Covering a molecule with small reduced density matrices: 10 electrons in 8 orbitals of diazomethane with its C–H4 and C–H5 bonds stretched to 1.40 Å

Diazomethane (CH₂N₂, SMILES C=[N+]=[N-], with its heavy atoms numbered from the left), with its C–H4 and C–H5 bonds stretched from 1.07 to 1.40 Å. Bond lengths in Å: C–N2 1.25; N2–N3 1.13. We keep 10 electrons in 8 delocalized RHF/cc-pVDZ orbitals, named by their main parts, and freeze the other 12. Filled in the mean field: 1 = sp(N3), 2 = sp(N3) − σ(C–H4) − σ(C–H5), 3 = π(N2–N3) + π(C–N2), 4 = σ(C–H4) − σ(C–H5), 5 = π(N2–N3) − π(C–N2). Empty: 6 = π*(C–N2–N3), 7 = σ*(C–H4) + σ*(C–H5), 8 = σ*(C–H4) − σ*(C–H5).

H = Σ h_pq E_pq + ½ Σ (pq|rs)(E_pq E_rs − δ_qr E_ps), where E_pq = a_p†a_q + b_p†b_q, and a and b annihilate up and down electrons. Our bounds are for this finite model, defined by these rounded integrals, with h_pq = h_qp, (pq|rs) = (qp|rs) = (rs|pq) and all others zero. Repulsion integrals under 15 were replaced by their mean field. All energies are in millihartree.
h11 = −3672, h22 = −3511, h33 = −3739, h44 = −3243, h55 = −3428, h66 = −3314, h77 = −2763, h88 = −2889, h12 = −33, h17 = −99, h27 = 432, h35 = −4, h36 = 2, h48 = −483, h56 = −23
(11|11) = 651, (11|22) = 253, (11|33) = 404, (11|44) = 205, (11|55) = 374, (11|66) = 383, (11|77) = 188, (11|88) = 208, (22|22) = 460, (22|33) = 274, (22|44) = 427, (22|55) = 342, (22|66) = 337, (22|77) = 446, (22|88) = 440, (33|33) = 523, (33|44) = 263, (33|55) = 399, (33|66) = 490, (33|77) = 239, (33|88) = 287, (44|44) = 443, (44|55) = 317, (44|66) = 313, (44|77) = 435, (44|88) = 456, (55|55) = 410, (55|66) = 417, (55|77) = 307, (55|88) = 347, (66|66) = 504, (66|77) = 301, (66|88) = 348, (77|77) = 479, (77|88) = 458, (88|88) = 510
(12|12) = 92, (13|13) = 27, (14|14) = 15, (15|15) = 41, (16|16) = 37, (24|24) = 114, (25|25) = 32, (26|26) = 26, (27|27) = 98, (28|28) = 43, (35|35) = 104, (36|36) = 116, (47|47) = 79, (48|48) = 109, (56|56) = 123, (57|57) = 17, (67|67) = 17, (78|78) = 119
(11|12) = 155, (11|27) = −22, (11|35) = 130, (11|36) = 64, (11|48) = 31, (11|56) = 137, (22|12) = −81, (22|17) = 28, (22|27) = −77, (22|35) = −60, (22|36) = 19, (22|48) = 51, (22|56) = −88, (33|12) = 47, (33|27) = −39, (33|35) = 32, (33|36) = −78, (33|48) = 61, (33|56) = 74, (44|12) = −87, (44|27) = −28, (44|35) = −70, (44|48) = 35, (44|56) = −86, (55|17) = 23, (55|27) = −69, (55|36) = 18, (55|48) = 80, (66|12) = 15, (66|17) = 23, (66|27) = −69, (66|36) = −66, (66|48) = 82, (66|56) = 23, (77|12) = −100, (77|17) = 17, (77|27) = −42, (77|35) = −73, (77|56) = −100, (88|12) = −92, (88|17) = 21, (88|27) = −52, (88|35) = −86, (88|48) = 70, (88|56) = −103
(12|27) = 22, (12|35) = 74, (12|36) = 18, (12|56) = 88, (13|15) = 29, (13|16) = 29, (13|25) = 15, (14|24) = −38, (14|47) = −19, (14|78) = 35, (15|16) = 31, (15|26) = 19, (16|25) = 22, (17|27) = −33, (17|48) = 28, (17|56) = −17, (18|28) = −15, (18|47) = 16, (24|47) = 58, (24|78) = −105, (25|26) = −21, (25|57) = −20, (25|67) = 20, (26|57) = 18, (26|67) = −18, (27|35) = 27, (27|48) = −82, (27|56) = 42, (28|47) = −48, (28|78) = 24, (35|36) = 42, (35|48) = −29, (35|56) = 95, (47|78) = −73, (48|56) = −33, (57|67) = −16

We want to raise a lower bound on the energy E of the lowest singlet by treating small clusters of orbitals exactly. Which clusters should they be, and how much does it matter that they agree where they overlap? The variational 2-RDM (two-electron reduced density matrix) lower bound, or bootstrap, is a semidefinite program. Its unknowns are the one- and two-body moments (expectation values), and it minimizes ⟨H⟩ under conditions that the true state meets. The moments that it finds, the minimizer, need not be those of any state. They can be taken real, and averaged over spin rotations and the changes of orbitals' signs that leave H unchanged. We start with the sum rules ⟨N⟩ = 10, ⟨E_pq N⟩ = 10⟨E_pq⟩ and ⟨S²⟩ = 0, and with ⟨O†O⟩ ≥ 0 for every O that removes two electrons (the P condition), adds two (Q) or moves one (G). At each step we try several further conditions, and keep the cheapest that gains at least nine tenths as much as the best.

For orbital 1, say, n1 = E11, m1 = 2 − n1, S1 is its spin, and z1, s1 and d1 project on zero, single and double occupation. A configuration lists the number of electrons in each orbital. The upper bound comes from a trial state, here the lowest singlet eigenvector, at −20600.592. Its main configurations, with their weights rounded down, are 22222000 92.4%, 22220200 2.3%, 21212011 1.3%, 22202020 0.68%, 22202002 0.66%, 22022200 0.64%. Numbers are computed in floating point unless they are called proved. Proved bounds are rounded outwards. Unproved energies and gains can be off by 1 in their last digit, as we round them so that they add up. Working uses the printed numbers, an expectation value given without working uses the unrounded moments, and a 0 may be a small number rounded.

Step 1. P, Q and G give −20608.839, which leaves a gap of 8.247. We show a few of the moments, rounded, in units of 10⁻⁴. We mostly pick ones that differ a lot from the trial state's, or that a test below depends on.
moment | meaning | trial state | minimizer
m2n6 | holes in orbital 2 times electrons in π*(C–N2–N3) | 70 | 423
m4n7 | holes in orbital 4 times electrons in orbital 7 | 456 | 541
m4n8 | holes in orbital 4 times electrons in orbital 8 | 467 | 668
n6n8 | electrons in π*(C–N2–N3) times electrons in orbital 8 | 43 | 459
S2·S5 | spin correlation of orbital 2 and orbital 5 | −28 | −77
S4·S5 | spin correlation of orbital 4 and orbital 5 | −4 | 49
E84² | a pair from orbital 4 to orbital 8 | −1663 | −2115
Against the trial state, the minimizer changes the terms of H that move no electrons by +10.99. Among the others, it saves most on moving a pair from orbital 4 to orbital 8 (−4.93), then two electrons from orbitals 2 and 5 to π*(C–N2–N3) and orbital 7 (−4.73), then a pair from orbital 3 to π*(C–N2–N3) (−2.01).
With K = n6 + n7 + n8 electrons excited, ⟨K(K − 1)⟩/⟨K⟩ would be 1 for double excitations alone. It is 1.10 in the trial state and 2.10 in the minimizer, whose excitations come in larger bunches.

Erdahl's T1 condition is ⟨O†O + OO†⟩ ≥ 0 for any sum O of products of three annihilators. The three-body terms cancel. T2 is like T1, but for products of a creator followed by two annihilators. The negative eigenvalues of the whole T1 matrix, over spin orbitals, add up to −2826 in those units, with most weight on products of the orbitals 348 (10%), 478 (8%), 256 (6%) and 457 (5%). Those of T2 add up to −15738, led by 6†56 (3%), 6†48 (2%), 5†56 (2%) and 4†26 (2%).

To find the numbered tests, we scan thousands of simple inequalities at the minimizer, and pick a few that it breaks, favouring short ones with a large estimated gain.

(1) An odd number of electrons in orbitals 4, 7 and 8 leaves a net spin. With Y = m4 − n7 − n8 + 1 and T = S4 + S7 + S8, Y + 2Tz is odd, so its square is at least 1, and averaging over rotations gives 3Y² + 4T² ≥ 3.
⟨Y²⟩ = ⟨1 + 3 m4 − n7 − n8 + 2 z4 + 2 d7 + 2 d8 − 2 m4n7 − 2 m4n8 + 2 n7n8⟩ = 10000 + 3(490) − 560 − 423 + 2(200) + 2(182) + 2(158) − 2(541) − 2(668) + 2(269) = 9687
⟨T²⟩ = ⟨¾ s4 + ¾ s7 + ¾ s8 + 2 S4·S7 + 2 S4·S8 + 2 S7·S8⟩ = ¾(91) + ¾(196) + ¾(106) + 2(21) + 2(−38) + 2(−90) ≈ 81
⟨3Y² + 4T² − 3⟩ = 3(9687) + 4(81) − 30000 = −615, which is impossible. The trial state gives 9.5.

(2) W = S2·S5 − S4·S5 vanishes unless orbital 5 has an unpaired electron. If only orbital 2 has one too, W ≥ −¾, and if only 4 has, W ≥ −¼. If both have, W is 0 in the quartet and ±½√3 in the doublets. So, rounding down, W ≥ −⅞ s5.
⟨⅞ s5 + S2·S5 − S4·S5⟩ = ⅞(76) + (−77) − 49 = −59.5, which is impossible. The trial state gives 30.

We can ask that a few orbitals have a positive reduced density matrix, with only the electron numbers and spins that the other orbitals can complete. Its higher moments are new unknowns, shared with any other condition on those orbitals.
A condition's cost is its number of Lagrange multipliers: one for an equation or inequality, and r(r + 1)/2 for each spin block with r rows, which makes 6304 for P, Q and G. Its least eigenvalue is that of its matrix at the current minimizer, in the moments' units, with a row for each distinct product of operators. Its gain is the rise in the bound when we add it and solve again. A density matrix has a row for each allowed state. Higher moments are chosen to make the least eigenvalue as large as possible, even where kept conditions share them.
We rank the small sets of orbitals by an estimate of their gain, and try the leading ones and a few others. Once we have kept two sets of four orbitals, we rank only sets of three, and try a set of four only if a test points to it or it was a runner-up in the last step.
condition | cost | least eigenvalue | gain
density matrix of {2,4,5} | 105 | −3.8 | 0.223
density matrix of {2,4,8} | 105 | −1.1 | 0.112
density matrix of {3,5,6} | 105 | −1.4 | 0.299
density matrix of {4,7,8} | 105 | −1.8 | 0.401
density matrix of {2,5,6,7} | 902 | −1.6 | 1.954
density matrix of {4,5,6,8} | 902 | −3.5 | 1.886
We keep the density matrix of {2,5,6,7}, and the gap falls to 6.293.

T2′ extends T2 by letting each of its two squares add its own single annihilators, on any of the same orbitals, to O. Braces limit O to some orbitals. Doublet or quartet limits O to that spin. An independent density matrix keeps its higher moments to itself, which matters only if it has two or more orbitals in common with another. Three-positivity is ⟨O†O⟩ ≥ 0 for every O with terms of degree one and three, with the three-body moments as new unknowns.
How much of that density matrix was needed? Each of these follows from it, and is tried in its place.
condition | cost | least eigenvalue | gain | part of its gain
T1 on {2,5,6,7} | 220 | −23 | 0.059 | 3%
quartet T2 on {2,5,6,7} | 300 | −46 | 1.098 | 56%
density matrices of {2,5,6}, {2,5,7}, {2,6,7} and {5,6,7} | 420 | −1.2 | 0.219 | 11%
independent density matrices of {2,5,6}, {2,5,7}, {2,6,7} and {5,6,7} | 420 | – | 0.203 | 10%
T2′ on {2,5,6,7} | 2928 | −83 | 1.272 | 65%
T1 on {2,5,6,7} plus T2′ on {2,5,6,7} | 3148 | – | 1.272 | 65%
three-positivity on {2,5,6,7} | 5732 | −54 | 1.855 | 95%

Step 2.
moment | meaning | trial state | minimizer
m4n6 | holes in orbital 4 times electrons in π*(C–N2–N3) | 52 | 394
m5n6 | holes in orbital 5 times electrons in π*(C–N2–N3) | 1054 | 1217
n6n7 | electrons in π*(C–N2–N3) times electrons in orbital 7 | 80 | 297
n6n8 | electrons in π*(C–N2–N3) times electrons in orbital 8 | 43 | 469
E84² | a pair from orbital 4 to orbital 8 | −1663 | −2040
⟨K(K − 1)⟩/⟨K⟩ is 1.91, against 1.10 in the trial state.

(3) X = m1 + m3 + m5 − n6, or 6 less the electrons in orbitals 1, 3, 5 and 6, takes integer values, so X² ≥ X.
⟨X⟩ = ⟨m1 + m3 + m5 − n6⟩ = 51 + 185 + 690 − 813 = 113
⟨X²⟩ = ⟨m1 + m3 + m5 + n6 + 2 z1 + 2 z3 + 2 z5 + 2 d6 + 2 m1m3 + 2 m1m5 − 2 m1n6 + 2 m3m5 − 2 m3n6 − 2 m5n6⟩ = 51 + 185 + 690 + 813 + 2(6) + 2(80) + 2(283) + 2(345) + 2(14) + 2(24) − 2(56) + 2(23) − 2(345) − 2(1217) = 53
⟨½X(X − 1)⟩ = ½(53) − ½(113) = −30, which is impossible. The trial state gives 7.2.

(4) An odd number of electrons in orbitals 3, 5, 6 and 7 leaves a net spin. With Y = m3 + m5 − n6 + n7 − 1 and T = S3 + S5 + S6 + S7, Y + 2Tz is odd, so 3Y² + 4T² ≥ 3.
⟨Y²⟩ = ⟨1 − m3 − m5 + 3 n6 − n7 + 2 z3 + 2 z5 + 2 d6 + 2 d7 + 2 m3m5 − 2 m3n6 + 2 m3n7 − 2 m5n6 + 2 m5n7 − 2 n6n7⟩ = 10000 − 185 − 690 + 3(813) − 547 + 2(80) + 2(283) + 2(345) + 2(166) + 2(23) − 2(345) + 2(41) − 2(1217) + 2(214) − 2(297) = 9603
⟨T²⟩ = ⟨¾ s3 + ¾ s5 + ¾ s6 + ¾ s7 + 2 S3·S5 + 2 S3·S6 + 2 S3·S7 + 2 S5·S6 + 2 S5·S7 + 2 S6·S7⟩ = ¾(24) + ¾(124) + ¾(124) + ¾(215) + 2(−14) + 2(−17) + 2(−1) + 2(−12) + 2(1) + 2(−81) ≈ 117
⟨3Y² + 4T² − 3⟩ = 3(9603) + 4(117) − 30000 = −723, which is impossible. The trial state gives 174.

condition | cost | least eigenvalue | gain if independent | gain
density matrix of {2,3,6} | 105 | −1.8 | 0.177 | 0.199
density matrix of {2,6,8} | 105 | 1.2 | 0.000 | 0.000
density matrix of {3,5,6} | 105 | −0.97 | 0.467 | 0.798
density matrix of {4,7,8} | 105 | −2.0 | – | 0.377
density matrix of {1,3,5,6} | 902 | −0.51 | 0.917 | 1.329
density matrix of {2,4,7,8} | 902 | −1.2 | 2.102 | 2.135
density matrix of {3,5,6,7} | 902 | −0.97 | 1.029 | 1.331
density matrix of {4,5,6,8} | 902 | −2.9 | 1.080 | 1.113
We keep the density matrix of {2,4,7,8}, and the gap falls to 4.158.

Step 3.
moment | meaning | trial state | minimizer
z3 | orbital 3 empty | 67 | 78
m4n6 | holes in orbital 4 times electrons in π*(C–N2–N3) | 52 | 370
n6n8 | electrons in π*(C–N2–N3) times electrons in orbital 8 | 43 | 452
S2·S3 | spin correlation of orbital 2 and orbital 3 | 0 | 28
E62E75 | electrons from orbital 2 to π*(C–N2–N3) and from orbital 5 to orbital 7 | −402 | −649
⟨K(K − 1)⟩/⟨K⟩ is 1.75, against 1.10 in the trial state.

The negative eigenvalues of T1 add up to −1605, led by 258 (7%), 478 (6%), 248 (5%) and 356 (5%). Those of T2 add up to −9241, led by 6†58 (3%), 8†67 (2%), 4†38 (2%) and 6†56 (2%).

(5) The spin of orbital 2 can couple to orbital 3 only while that holds one electron, and S2·S3 is −¾ in a singlet and ¼ in a triplet. So S2·S3 ≤ ¼ s3.
⟨¼ s3 − S2·S3⟩ = ¼(29) − 28 = −20.75, which is impossible. The trial state gives 3.5.

condition | cost | least eigenvalue | gain if independent | gain
density matrix of {2,3} | 15 | −11 | – | 0.341
density matrix of {1,2,3} | 105 | −3.1 | – | 0.399
density matrix of {1,3,4} | 105 | −0.25 | – | 0.008
density matrix of {2,3,5} | 105 | −2.7 | 0.357 | 0.359
density matrix of {2,3,6} | 105 | −3.2 | 0.662 | 0.665
density matrix of {3,5,6} | 105 | −0.57 | 0.253 | 0.426
density matrix of {3,5,6,7} | 902 | −0.72 | 0.539 | 0.819
The last addition has raised the gain of the density matrix of {2,3,6} from 0.199 to 0.665. We keep the density matrix of {3,5,6,7}, and the gap falls to 3.339.

Step 4.
moment | meaning | trial state | minimizer
z3 | orbital 3 empty | 67 | 74
m4n6 | holes in orbital 4 times electrons in π*(C–N2–N3) | 52 | 366
n6n8 | electrons in π*(C–N2–N3) times electrons in orbital 8 | 43 | 455
S2·S3 | spin correlation of orbital 2 and orbital 3 | 0 | 15
E62E75 | electrons from orbital 2 to π*(C–N2–N3) and from orbital 5 to orbital 7 | −402 | −520
Against the trial state, the minimizer changes the terms of H that move no electrons by +6.65. Among the others, it saves most on moving two electrons from orbitals 2 and 5 to π*(C–N2–N3) and orbital 7 (−1.21), then an electron from orbital 3 to orbital 5 (−0.93), then a pair from orbital 3 to π*(C–N2–N3) (−0.87).
⟨K(K − 1)⟩/⟨K⟩ is 1.65, against 1.10 in the trial state.

(6) W = S3·S6 − S2·S3 vanishes unless orbital 3 has an unpaired electron. If only orbital 6 has one too, W ≥ −¾, and if only 2 has, W ≥ −¼. If both have, W is 0 in the quartet and ±½√3 in the doublets. So, rounding down, W ≥ −⅞ s3.
⟨⅞ s3 + S3·S6 − S2·S3⟩ = ⅞(20) + (−10) − 15 = −7.5, which is impossible. The trial state gives 3.3.

condition | cost | least eigenvalue | gain if independent | gain
density matrix of {2,3} | 15 | −5.1 | – | 0.118
density matrix of {1,2,3} | 105 | −1.6 | – | 0.178
density matrix of {2,3,6} | 105 | −1.7 | 0.281 | 0.307
density matrix of {3,4,5} | 105 | −1.9 | 0.066 | 0.067
density matrix of {6,7,8} | 105 | −3.7 | 0.117 | 0.119
We keep the density matrix of {2,3,6}, and the gap falls to 3.032.

In one more step we solve with 5 conditions, but the one that we would keep narrows the gap by only 4%. We stop without it.

These four additions cost 2811. Leaving out each addition in turn would lose 2.448, 1.794, 0.461 and 0.307. For comparison, P, Q and G would leave 2.321 with all of T1 at a cost of 15792, or 0.243 with all of T2′ at a cost of 164856.

For the conditions that we kept, the Lagrange multipliers write H as a constant plus terms with nonnegative expectation values (a sum-of-squares certificate, too long to print). Rounding them and the trial state, checking in exact arithmetic and rounding the result outwards proves −20603.625 ≤ E ≤ −20600.591.
Evaluating the certificate in the trial state shows where the remaining gap is, rounded so as to add up: 0.330 in P, 0.678 in Q, 1.267 in G, 0.240 in the density matrix of {2,5,6,7}, 0.315 in the density matrix of {2,4,7,8}, 0.134 in the density matrix of {3,5,6,7} and 0.068 in the density matrix of {2,3,6}.